Casimir bounds for Cr₁₆ as a closed ladder of 8 rungs with crossed diagonals

All 16 sites are Cr³⁺ (s = 3/2). H = Σ J Sᵢ·Sⱼ over 40 bonds (model values, cm⁻¹):
J = 8 on 1–9, 2–10, 3–11, 4–12, 5–13, 6–14, 7–15, 8–16
J = 6 on 1–10, 1–16, 2–9, 2–11, 3–10, 3–12, 4–11, 4–13, 5–12, 5–14, 6–13, 6–15, 7–14, 7–16, 8–9, 8–15
J = 4 on 1–2, 1–8, 2–3, 3–4, 4–5, 5–6, 6–7, 7–8, 9–10, 9–16, 10–11, 11–12, 12–13, 13–14, 14–15, 15–16
Bound E₀, the lowest of its 4.3×10⁹ energies, by splitting H into solvable pieces.

Bounds are rounded outwards (lower ones down, upper ones up). Gaps, the slack and its shares come from the printed numbers.

If H is a sum of pieces, E₀ is at least the sum of their lowest eigenvalues. S(A) sums the spins on the sites A, so S(A)² = Σ s(s+1) + 2Σ Sᵢ·Sⱼ. Two such spins of sizes a and b, coupled to c (written a ⊗ b → c), have S(A)·S(B) = [c(c+1) − a(a+1) − b(b+1)]/2. Images are under the 32 symmetries generated by (2 8)(3 7)(4 6)(10 16)(11 15)(12 14), (1 2 3 4 5 6 7 8)(9 10 11 12 13 14 15 16) and (1 9)(2 10)(3 11)(4 12)(5 13)(6 14)(7 15)(8 16).

Minimizing each bond, E₀ ≥ −16×4×(3/2)×(3/2 + 1) − 8×8×(3/2)×(3/2 + 1) − 16×6×(3/2)×(3/2 + 1) = −840. That would need S₁·S(2,8,9,10,16) = −5×3.75 = −18.75, below its minimum −12.75.

A star is a site with some of its neighbours. A linear program shares the couplings among stars:
  2 S₁·S(2,8,9,10,16) ≥ −2×(3/2)×(15/2 + 1) = −25.5 [16 images]
  S₁·S(9,10) ≥ −(3/2)×(3 + 1) = −6 [32 images]
Pairs in several pieces get their full J: 2×2 = 4 on 1–2; 2×2 + 4×1 = 8 on 1–9; 2×2 + 2×1 = 6 on 1–10 (and pairs equivalent by symmetry). So E₀ ≥ −16×25.5 − 32×6 = −600. No weights do better: ⟨Sᵢ·Sⱼ⟩ = −2.25 on 1–2, 1–10; −3.75 on 1–9 (and images) obeys all such inequalities at this energy. But it makes S(1,2,9,10)² = 15 + 2×(−4×2.25 − 2×3.75) = −18, below its minimum 0.

Adding triangles and tetrahedra:
  2 S(1,2,9,10)² ≥ 0 [8 images]
  S₁·S(10,16) ≥ −(3/2)×(3 + 1) = −6 [16 images]
Pairs in several pieces get their full J: 2×4 = 8 on 1–9; 4 + 2×1 = 6 on 1–10 (and pairs equivalent by symmetry). Subtract the squares' s(s+1) terms, 64×3.75 = 240. So E₀ ≥ −16×6 − 240 = −336. Bicliques such as S(1,9)·S(2,8,10,16) gain nothing.

S(A)², S(B)² and S(A)·S(B) commute, so mixed pieces are solvable too, bonded or not:
  S₁·S(2,9,10,16) + 0.25 S(2,9,10,16)² is least at 3/2 ⊗ 3 → 3/2: (−6) + 0.25×12 = −3 [32 images]
  −0.5 S₁·S(2,3,11) + 0.25 S(2,3,11)² is least at 3/2 ⊗ 3/2 → 3: −0.5×2.25 + 0.25×3.75 = −0.1875 [32 images]
Pairs in several pieces get their full J: 2×1 + 6×0.5 − 2×0.5 = 4 on 1–2; 2×0.5 − 2×0.5 = 0 on 1–3, 1–11; 4×1 + 8×0.5 = 8 on 1–9; 4×1 + 4×0.5 = 6 on 1–10 (and pairs equivalent by symmetry). Subtract the squares' s(s+1) terms, 56×3.75 = 210. So E₀ ≥ −32×3 − 32×0.1875 − 210 = −312.

Any state's mean energy bounds E₀ from above. A collinear state with 2, 4, 6, 8, 10, 12, 14, 16 down frustrates 1–9, 2–10, 3–11, 4–12, 5–13, 6–14, 7–15, 8–16 and gives −16×13.5 − 16×9 + 8×18 = −216. In a coupled state Sᵢ acts as gᵢS(A) (projection theorem), with g = 1 at first. Joining A to B adds the energy K times the product S(A)·S(B), where K = Σ J gᵢgⱼ over the bonds between them:
  Align S(1,2) to 3: g = 1/2, inner bonds 4×2.25 = 9.
  Align S(5,6) to 3: g = 1/2, inner bonds 4×2.25 = 9.
  Align S(7,8) to 3: g = 1/2, inner bonds 4×2.25 = 9.
  Align S(12,13) to 3: g = 1/2, inner bonds 4×2.25 = 9.
  Align S(15,16) to 3: g = 1/2, inner bonds 4×2.25 = 9.
  S(5,6) with S₁₄, 3 ⊗ 3/2 → 3/2: product (3.75 − 12 − 3.75)/2 = −6, K = 6×(1/2) + 8×(1/2) = 7, energy −42; g scales by (12 − 6)/3.75 = 8/5 and −3/5.
  S(5,6,14) with S(12,13), 3/2 ⊗ 3 → 3/2: product (3.75 − 3.75 − 12)/2 = −6, K = 2×6×(1/2)×(4/5) + 8×(1/2)×(4/5) + 4×(−3/5)×(1/2) = 6.8, energy −40.8; g scales by (3.75 − 6)/3.75 = −3/5 and 8/5.
  S(5,6,12,13,14) with S₁₁, 3/2 ⊗ 3/2 → 3: product (12 − 3.75 − 3.75)/2 = 2.25, K = 4×(4/5) = 3.2, energy 7.2; g scales by 1/2 and 1/2.
  S₄ with S(5,6,11,12,13,14), 3/2 ⊗ 3 → 3/2: product (3.75 − 3.75 − 12)/2 = −6, K = 4×(−6/25) + 6×(1/2) + 8×(2/5) + 6×(2/5) = 7.64, energy −45.84; g scales by (3.75 − 6)/3.75 = −3/5 and 8/5.
  S(7,8) with S(15,16), 3 ⊗ 3 → 0: product (0 − 12 − 12)/2 = −12, K = 2×8×(1/2)×(1/2) + 2×6×(1/2)×(1/2) = 7, energy −84.
  S(1,2) with S₉, 3 ⊗ 3/2 → 3/2: product (3.75 − 12 − 3.75)/2 = −6, K = 8×(1/2) + 6×(1/2) = 7, energy −42; g scales by (12 − 6)/3.75 = 8/5 and −3/5.
  S(1,2,9) with S₃, 3/2 ⊗ 3/2 → 3: product (12 − 3.75 − 3.75)/2 = 2.25, K = 4×(4/5) = 3.2, energy 7.2; g scales by 1/2 and 1/2.
  S(4,5,6,11,12,13,14) with S₁₀, 3/2 ⊗ 3/2 → 3: product (12 − 3.75 − 3.75)/2 = 2.25, K = 4×(4/5) = 3.2, energy 7.2; g scales by 1/2 and 1/2.
  S(1,2,3,9) with S(4,5,6,10…14), 3 ⊗ 3 → 0: product (0 − 12 − 12)/2 = −12, K = 6×(2/5)×(1/2) + 2×8×(2/5)×(1/2) + 6×(2/5)×(2/5) + 2×4×(−3/10)×(1/2) + 6×(1/2)×(1/2) + 6×(8/25)×(1/2) = 6.62, energy −79.44.
So E₀ ≤ 5×9 − 2×42 − 40.8 + 3×7.2 − 45.84 − 84 − 79.44 = −267.48, with S = 0.

method | certified E₀ | relative gap to −292.53
40 bonds | ≥ −840.00 | 187%
+ 416 stars | ≥ −600.00 | 105%
+ 40 triangles and tetrahedra | ≥ −336.00 | 15%
+ 96 bicliques | ≥ −336.00 | 15%
64 pieces as above | ≥ −312.00 | 6.7%
SDP, ⟨O†O⟩ ≥ 0 for O linear in the spins (9 moments, <0.1 s) | ≥ −360.01 | 23%
SDP, O quadratic (296 moments, 0.3 s) | ≥ −296.14 | 1.2%
collinear | ≤ −216.00 | 26%
coupled | ≤ −267.48 | 8.6%
matrix-product state (80 multiplets kept, S = 0, 2 s) | ≤ −292.53 | 0

Uncertified ⟨Sᵢ·Sⱼ⟩, averaged over images, in the matrix-product state (coupled state in brackets): 1.91 (1.47) on 1–2, −2.83 (−2.70) on 1–9, −2.43 (−1.97) on 1–10. The last split's slack, −292.53 + 312 = 19.47, divides among its pieces by how far their means in that state (from unrounded correlations) exceed their minima:
piece | mean | minimum | share with images
S₁·S(2,9,10,16) + 0.25 S(2,9,10,16)² | −2.692 | −3 | 51%
−0.5 S₁·S(2,3,11) + 0.25 S(2,3,11)² | 0.113 | −0.1875 | 49%